Choosing moments to bound the energy of a 14-site piece of the square lattice in the attractive Hubbard model

The sites, with one orbital each, lie on a square grid:

 1   2
 3   4   5
     6   7   8   9
        10  11  12
    13  14

The 17 nearest-neighbour bonds are 1–2, 3–4–5, 6–7–8–9, 10–11–12, 13–14, 1–3, 2–4, 4–6, 5–7, 7–10, 8–11, 9–12 and 10–14. The Hamiltonian is H = −t Σ hᵢⱼ + U Σ nᵢ↑nᵢ↓, where hᵢⱼ = Σσ (c†ᵢσ cⱼσ + h.c.) hops along a bond. Here t = 1 and U = −4, so energies are in units of t.

E₀ is the lowest energy of this finite lattice model with eight electrons. Which of 11 families of constraints raise a lower bound on it most?

Bounds are rounded outwards (lower ones down, upper ones up), and in the table of candidates, shares between 1.5% and 2% are rounded down. Unless stated otherwise, gaps and percentages come from the printed numbers.

The one-electron levels are ±2.747, ±2.255, ±1.505, ±1.315, ±0.532, ±0.307 and 0 (twice), so eight free electrons close a shell below a gap of 0.783, at a total of −15.64. With the interaction, the best determinant found gives E₀ ≤ −21.953, and a matrix-product state of bond dimension 200 gives E₀ ≤ −23.414. Their difference, 1.461, serves as the correlation energy.

A ground state makes the matrix ⟨A†B⟩ positive semidefinite for A, B in any list of operators, and has ⟨A†(Σnᵢ − 8)⟩ = 0, so the least ⟨H⟩ under these conditions is a lower bound. The first list has 1, cᵢσ, nᵢ, nᵢ↑nᵢ↓, cᵢ↑cᵢ↓, the spins Sᵢ and their adjoints. Averaging over spin rotations and the four permutations of the sites that preserve H leaves 498 unknown moments, and the bound is −31.643, which up to rounding is the free value plus U for four pairs. No state has the optimal moments found. They make site 14 empty, single and double with probabilities p₀ = 0.570, p₁ = 0.000 and p₂ = 0.430, for which Cauchy–Schwarz limits √(⟨h₁₀,₁₄⟩² + ⟨h₁₃,₁₄⟩²) to √(8p₁)(√p₀ + √p₂) = 0.00, yet they have √(1.327² + 1.206²) = 1.79.

At site 8 the equations of motion are
  [c₈↑, H] = −c₇↑ − c₉↑ − c₁₁↑ − 4n₈↓c₈↑,
  [n₈↓c₈↑, H] = −4n₈↓c₈↑ − (n₈↓c₇↑ − S⁻₈c₇↓ + c†₇↓c₈↑c₈↓) − (n₈↓c₉↑ − S⁻₈c₉↓ + c†₉↓c₈↑c₈↓) − (n₈↓c₁₁↑ − S⁻₈c₁₁↓ + c†₁₁↓c₈↑c₈↓).
They suggest some of these 11 candidates, each taken together with adjoints, spin-rotated images and i ↔ j:
- Hubbard operators: nᵢ↓cᵢ↑ on the 14 sites
- spin-flip hops: c†ᵢ↑cⱼ↓ on the 17 bonds
- singlet pairs: cᵢ↑cⱼ↓ − cᵢ↓cⱼ↑ on the 17 bonds
- spin-dressed electrons: Sᶻᵢcⱼ↑ + S⁻ᵢcⱼ↓ on the 17 bonds
- pair-dressed holes: c†ⱼ↓cᵢ↑cᵢ↓ on the 17 bonds
- spin-3/2 operators: S⁺ᵢcⱼ↓ on the 17 bonds
- exchange operators: Sᵢ·Sⱼ on the 17 bonds
- distant spin dressings: Sᶻᵢcₖ↑ + S⁻ᵢcₖ↓ on the 21 pairs i, k two bonds apart
- distant charge dressings: nᵢcₖ↑ on the 21 pairs i, k two bonds apart
- two-site density matrices: ρ ⪰ 0 on the 17 bonds
- three-site density matrices: ρ ⪰ 0 on the 29 connected triples

Each round tries every candidate left. The table gives the share of the remaining gap that it closes, and the best is kept. A row ends when its family is kept, and too large means over 3500 moments. Nothing tried in round 5 reaches 2%, so we stop there. Figures for sets whose bounds aren't printed use unrounded values.

candidate | round 1 | round 2 | round 3 | round 4 | round 5
Hubbard operators | 88%
spin-flip hops | 53% | 0% | <0.1% | 1% | 0.1%
singlet pairs | 0% | 0% | 0% | 1% | 1%
spin-dressed electrons | 48% | 26%
pair-dressed holes | 0% | 12% | 11% | too large | too large
spin-3/2 operators | 0% | 0% | 10% | 3%
exchange operators | 0% | 0% | 0% | 0.2% | 0.2%
distant spin dressings | 21% | 16% | 13% | too large | too large
distant charge dressings | 0% | 21% | 18% | too large | too large
two-site density matrices | 42% | 10% | 1.7% | 0% | 0%
three-site density matrices | 73% | 24% | 21%

round | added | moments | largest block | seconds for the kept set | E₀ ≥ | gap/correlation energy
1 | Hubbard operators | 700 | 24 | 0.2 | −24.414 | 68%
2 | spin-dressed electrons | 1550 | 50 | 3.0 | −24.152 | 51%
3 | three-site density matrices | 2716 | 50 | 11 | −23.998 | 40%
4 | spin-3/2 operators | 2952 | 50 | 13 | −23.983 | 39%

The distant charge dressings work together with the Hubbard operators: they raise the bound by under 0.001 in round 1, but by 0.209 in round 2. Once the Hubbard operators are in, the gain from three-site density matrices falls from 6.004 to 0.243. Leaving one family out of the final set multiplies its gap by 2.1 (Hubbard operators), 1.30 (spin-dressed electrons), 1.17 (three-site density matrices) and 1.03 (spin-3/2 operators).

Here are some uncertified moments of the optima found, beside the symmetry-averaged trial state's. Spin correlations are left out where the energy needn't fix them yet.

moment | round 1 | round 2 | round 4 | trial state
⟨n₁⟩ | 0.520 | 0.526 | 0.525 | 0.499
⟨n₂⟩ | 0.491 | 0.450 | 0.420 | 0.428
⟨n₄⟩ | 0.823 | 0.879 | 0.854 | 0.790
⟨n₅⟩ | 0.445 | 0.398 | 0.368 | 0.342
⟨n₇⟩ | 0.814 | 0.852 | 0.868 | 1.016
⟨n₁↑n₁↓⟩ | 0.185 | 0.196 | 0.196 | 0.173
⟨n₂↑n₂↓⟩ | 0.179 | 0.154 | 0.135 | 0.133
⟨n₄↑n₄↓⟩ | 0.288 | 0.311 | 0.298 | 0.266
⟨n₅↑n₅↓⟩ | 0.162 | 0.135 | 0.114 | 0.094
⟨n₇↑n₇↓⟩ | 0.292 | 0.312 | 0.314 | 0.373
⟨h₁₂⟩ | 0.754 | 0.696 | 0.675 | 0.699
⟨h₂₄⟩ | 0.782 | 0.802 | 0.801 | 0.797
⟨h₄₅⟩ | 0.715 | 0.718 | 0.692 | 0.589
⟨h₅₇⟩ | 0.742 | 0.722 | 0.729 | 0.832
⟨h₇₈⟩ | 0.691 | 0.710 | 0.742 | 0.636
⟨S₁·S₂⟩ | – | −0.041 | −0.042 | −0.043
⟨S₂·S₄⟩ | – | −0.043 | −0.046 | −0.048
⟨S₄·S₅⟩ | – | −0.036 | −0.036 | −0.030
⟨S₅·S₇⟩ | – | −0.037 | −0.041 | −0.051

The mean occupations per one-electron orbital, each rounded on its own, are:

level | round 1 | round 2 | round 4 | trial state
−2.747 | 1.868 | 1.885 | 1.869 | 1.804
−2.255 | 1.769 | 1.784 | 1.768 | 1.710
−1.505 | 1.392 | 1.379 | 1.440 | 1.536
−1.315 | 1.192 | 1.173 | 1.268 | 1.481
−0.532 | 0.452 | 0.436 | 0.443 | 0.319
−0.307 | 0.386 | 0.399 | 0.369 | 0.258
0.000 | 0.246 | 0.179 | 0.132 | 0.110
0.307 | 0.184 | 0.202 | 0.171 | 0.166
0.532 | 0.130 | 0.150 | 0.125 | 0.159
1.315 | 0.051 | 0.093 | 0.098 | 0.127
1.505 | 0.060 | 0.073 | 0.077 | 0.098
2.255 | 0.016 | 0.037 | 0.057 | 0.059
2.747 | 0.008 | 0.033 | 0.051 | 0.063

With the multipliers checked in interval arithmetic, the families kept give −23.983 ≤ E₀ ≤ −23.414. For other values of U, here is the bracket with the first list and Hubbard operators, and the share of it that one more family closes. Families that would need 1800 moments or more in the original model are left out.

U | −8 | −2 | 1 | 2 | 4 | 8 | 16
E₀ ≤ | −36.216 | −18.744 | −14.587 | −13.780 | −12.687 | −11.588 | −10.782
E₀ ≥ | −37.358 | −19.176 | −14.708 | −14.159 | −13.551 | −13.010 | −12.625
spin-flip hops | 0.2% | 0% | 0% | 3% | 2% | 0.1% | 0%
singlet pairs | 0% | 0% | 0% | 0% | 0% | <0.1% | 0.1%
spin-dressed electrons | 20% | 36% | 62% | 64% | 64% | 65% | 65%
pair-dressed holes | 16% | 9% | 16% | 18% | 14% | 8% | 4%
spin-3/2 operators | 0% | 0% | 0% | 0% | 0% | 0% | 0%
exchange operators | 0% | 0% | 0% | 0% | 0% | 0% | 0%
distant spin dressings | 8% | 21% | 35% | 36% | 29% | 20% | 13%
distant charge dressings | 17% | 22% | 20% | 20% | 15% | 10% | 8%
two-site density matrices | 6% | 10% | 11% | 17% | 16% | 13% | 12%